Ground state of 11 particles with the Riesz repulsion 1/r² on a sphere under gravity

11 identical classical particles lie on the sphere ρ² + z² = 1, each with the energy U = 10(1 + z) (ρ is the distance from the z axis). Each of the 55 pairs adds v = 1/r², with r the straight-line distance. Enclose the lowest energy E₀ over all configurations.

Bounds are rounded outwards (lower ones down, upper ones up). Gaps come from the printed bounds.

The tangent in r² at r = 1.48 gives v ≥ 0.91307 − 0.20843r² (rounded outwards). All points lie in a ball of squared radius 1, so Σ_pairs r² ≤ 121, while U ≥ 0, and E₀ ≥ 24.9.

The best of 600 numerical descents (point group Cs), with its particles grouped by place on the meridian, and with distances and energies from the unrounded positions:
particles | ρ | z | azimuths φ (°) | nearest r | ΣU | Σv within
7 | 0.89 to 0.95 | −0.46 to −0.32 | 0 52 102 152 204 255 309 | 0.73 to 0.76 | 43.09181 | 16.28732
4 | 0.45 to 0.48 | −0.89 to −0.88 | 9 102 195 282 | 0.65 to 0.68 | 4.68854 | 11.35645
Pairs between rows add 28.04999. The total, verified and rounded up, gives E₀ ≤ 103.475.

Let K(x, x′) = Σ_m K_m(s, s′) cos m(φ − φ′), s being the place on the meridian. If each K_m is a positive semidefinite form in a few functions of s, then Σ_ij K, with i = j included, is a sum of squares. Subtracting it and sharing the one-body terms among the pairs gives E₀ ≥ 55 min [v − 2K(x, x′) + W(x) + W(x′)] with W = [U − K(x, x)]/10. With functions adapted to the trial configuration above, a semidefinite program picks K at sampled positions, and the minimum is then bounded rigorously on small cells that cover all positions. Its dual, the relaxed optimum, is a pair distribution that no configuration need have. The table gives its (uncertified) particle count and mean z in zones cut midway between the rows above. Gaps are relative to 11a|v′(a)| = 41.3, with a = 0.730 the median nearest distance.
functions for m = 0, 1, … | relaxed optimum | lower bound | gap | seconds
4 1 1 | 2.95 at −0.21, 8.05 at −0.84 | 84.3 | 46% | 5.8
5 3 1 1 | 2.29 at −0.12, 8.71 at −0.77 | 93.54 | 24% | 6.4
7 4 3 2 1 1 | 6.52 at −0.39, 4.48 at −0.85 | 101.84 | 4.0% | 6.7
9 7 5 5 3 2 1 1 | 6.88 at −0.38, 4.12 at −0.87 | 103.242 | 0.56% | 8.6
12 10 9 7 6 5 4 3 2 1 1 | 7.07 at −0.39, 3.93 at −0.88 | 103.356 | 0.29% | 17

A harmonic costs nothing on a thin ring where its own sum vanishes. On the trial's largest row, the unrounded angles give Σ_ij cos m(φ − φ′) = 0.01, 0.0002, 0.02, 0.04, 0.0008, 0.32, 47.85, 0.62, 0.004, 0.3 for m = 1 to 10. Of the best kernel's gap of 0.119 (with shares from unrounded values), 23% is the trial's Σ_ij K, led by m = 3 (8%), m = 4 (6%) and m = 1 (5%). Passing from sampled positions to whole cells loses 29%, and the rest is pairs above the minimum.

The number n of particles with z > cos(3π/4) ≈ −0.707 is 7 in the trial and 7.07 in the best kernel's relaxed optimum. Once n is fixed, pairs with two, one or no particles there can have separate minima. For n = 7 a new kernel gives 21 × 1.875557 + 28 × 1.880214 + 6 × 1.889889 ≥ 103.372. One more kernel is made for n = 0 to 6 together and one for n = 8 to 11 together (46 s in all), and each n takes the best bound from any kernel, the earlier ones included:
n | E, at least
0 to 4 | 103.745
5 | 103.618
6 | 103.480
7 | 103.372
8 | 103.464
9 | 103.662
10 to 11 | 103.804
Bounds above 103.475 rule out all but n = 7 and 8 for a ground state. In all, 103.372 ≤ E₀ ≤ 103.475, a gap of 0.25% against the tangent's 190%.